Three strictly correlated electrons in a nanocrystal of 13 cubes

In continuous space, the density ρ is constant on unit cubes, listed with their lowest corners: A (0,0,0) 0.2, B (1,0,0) 0.6, C (0,1,0) 0.15, D (1,1,0) 0.25, E (1,2,0) 0.1, F (0,0,1) 0.15, G (1,0,1) 0.25, H (0,1,1) 0.1, J (1,1,1) 0.25, K (2,1,1) 0.6, L (0,2,1) 0.1, M (1,2,1) 0.15, P (1,0,2) 0.1. Pairs at distance d repel with w = 1/d. V is the least mean repulsion of any plan, a joint distribution of the 3 positions with density ρ.

Bounds on V are rounded outwards (lower ones down, upper ones up). Gaps come from the printed numbers.

With ∫rρ = (4.4, 3.55, 3.3) and ∫r²ρ = 18.600, the mean d² of a pair is at most (18.600 − 42.853/3) ≈ 4.316, which would need a fixed centre of mass. As w is falling and convex in d², V ≥ 1.444.

A plan on cell centres becomes a continuous one, with the same distances, when all particles slide together across their cells. This one gives V ≤ 1.777:
probability | cells | d² | repulsion, rounded
0.15 | ADK | 2, 6, 2 | 0.7071 + 0.4082 + 0.7071 = 1.8224
0.05 | AGM | 2, 6, 4 | 0.7071 + 0.4082 + 0.5000 = 1.6153
0.05 | BCJ | 2, 2, 2 | 0.7071 + 0.7071 + 0.7071 = 2.1213
0.1 | BEJ | 4, 2, 2 | 0.5000 + 0.7071 + 0.7071 = 1.9142
0.15 | BFK | 2, 3, 5 | 0.7071 + 0.5774 + 0.4472 = 1.7317
0.1 | BHK | 3, 3, 4 | 0.5774 + 0.5774 + 0.5000 = 1.6548
0.1 | BJP | 2, 4, 2 | 0.7071 + 0.5000 + 0.7071 = 1.9142
0.1 | BKL | 3, 6, 5 | 0.5774 + 0.4082 + 0.4472 = 1.4328
0.1 | CGK | 3, 5, 2 | 0.5774 + 0.4472 + 0.7071 = 1.7317
0.1 | DGM | 2, 2, 4 | 0.7071 + 0.7071 + 0.5000 = 1.9142

For a lower bound, take any plan and round each coordinate up or down at random, independently and without bias, to a mesh of spacing h. That adds a variance of h²/6 on average, so if w″ ≤ κ the repulsion rises by at most κh²/6 for each pair and axis, or 3κh²/2 in all. Lowering 1/d to (3c² − d²)/(2c³) for d < c makes κ = 2/c³. Whatever the plan, each cell's weight goes equally to its corners, giving node occupations m. So for any potential u on the nodes, the rounded plan costs at least the mesh bound, Σmu + min(repulsion − Σu), minimized over all their configurations. For h = 1 and c = 2.3, with an optimal u rounded:
y = 0, z = 0, x = 0, 1, 2: m = 0.025, 0.1, 0.075; u = 0.11, 0.253, 0.249
y = 1, z = 0, x = 0, 1, 2: m = 0.04375, 0.15, 0.10625; u = 0.192, 0.384, 0.379
y = 2, z = 0, x = 0, 1, 2: m = 0.01875, 0.0625, 0.04375; u = 0.137, 0.305, 0.308
y = 3, z = 0, x = 1, 2: m = 0.0125, 0.0125; u = 0.111, 0.106
y = 0, z = 1, x = 0, 1, 2: m = 0.04375, 0.15, 0.10625; u = 0.182, 0.369, 0.369
y = 1, z = 1, x = 0, 1, 2, 3: m = 0.075, 0.24375, 0.24375, 0.075; u = 0.293, 0.521, 0.517, 0.292
y = 2, z = 1, x = 0, 1, 2, 3: m = 0.04375, 0.1375, 0.16875, 0.075; u = 0.227, 0.433, 0.428, 0.216
y = 3, z = 1, x = 0, 1, 2: m = 0.0125, 0.04375, 0.03125; u = 0.04, 0.179, 0.175
y = 0, z = 2, x = 0, 1, 2: m = 0.01875, 0.0625, 0.04375; u = 0.123, 0.287, 0.283
y = 1, z = 2, x = 0, 1, 2, 3: m = 0.03125, 0.10625, 0.15, 0.075; u = 0.223, 0.418, 0.413, 0.218
y = 2, z = 2, x = 0, 1, 2, 3: m = 0.025, 0.075, 0.125, 0.075; u = 0.15, 0.34, 0.342, 0.141
y = 3, z = 2, x = 0, 1, 2: m = 0.0125, 0.03125, 0.01875; u = 0, 0.124, 0.119
y = 0, z = 3, x = 1, 2: m = 0.0125, 0.0125; u = 0.081, 0.081
y = 1, z = 3, x = 1, 2: m = 0.0125, 0.0125; u = 0.164, 0.164
Rounded down, Σmu is 1.0190 and the minimum is 0.2842, with particles at (1, 0, 0), (1, 2, 1) and (3, 1, 2).

Finer meshes, with upper bounds from sliding plans across cells of side h (the best of which stands for V in gap/V), give
h | nodes | c | mesh bound | 3κh²/2, rounded up | V ≥ | V ≤ | gap/V | time
1 | 43 | 2.3 | 1.303 | 0.247 | 1.056 | 1.777 | 46% | 0.04 s
1/2 | 203 | 2 | 1.446 | 0.094 | 1.352 | 1.588 | 15% | 0.9 s
1/3 | 559 | 1.8 | 1.495 | 0.058 | 1.437 | 1.561 | 7.9% | 17 s
None of these lower bounds beats the first one, from the moments.

Averages over the finest plan (uncertified):
one electron in | the others' centre | nearest neighbour
A, around (0.5, 0.5, 0.5) | (1.8, 1.5, 1.3) | 1.8
B, around (1.5, 0.5, 0.5) | (1.5, 1.5, 1.4) | 1.7
C, around (0.5, 1.5, 0.5) | (1.9, 1.0, 1.3) | 1.8
D, around (1.5, 1.5, 0.5) | (1.5, 0.9, 1.5) | 1.7
E, around (1.5, 2.5, 0.5) | (1.5, 0.8, 1.2) | 1.9
F, around (0.5, 0.5, 1.5) | (1.9, 1.4, 1.0) | 1.8
G, around (1.5, 0.5, 1.5) | (1.5, 1.6, 0.8) | 1.7
H, around (0.5, 1.5, 1.5) | (2.0, 1.0, 0.9) | 1.8
J, around (1.5, 1.5, 1.5) | (1.5, 0.9, 0.8) | 1.7
K, around (2.5, 1.5, 1.5) | (1.0, 1.0, 0.9) | 1.8
L, around (0.5, 2.5, 1.5) | (1.7, 0.9, 1.0) | 2.1
M, around (1.5, 2.5, 1.5) | (1.3, 0.7, 0.9) | 1.9
P, around (1.5, 0.5, 2.5) | (1.4, 1.3, 0.7) | 2.0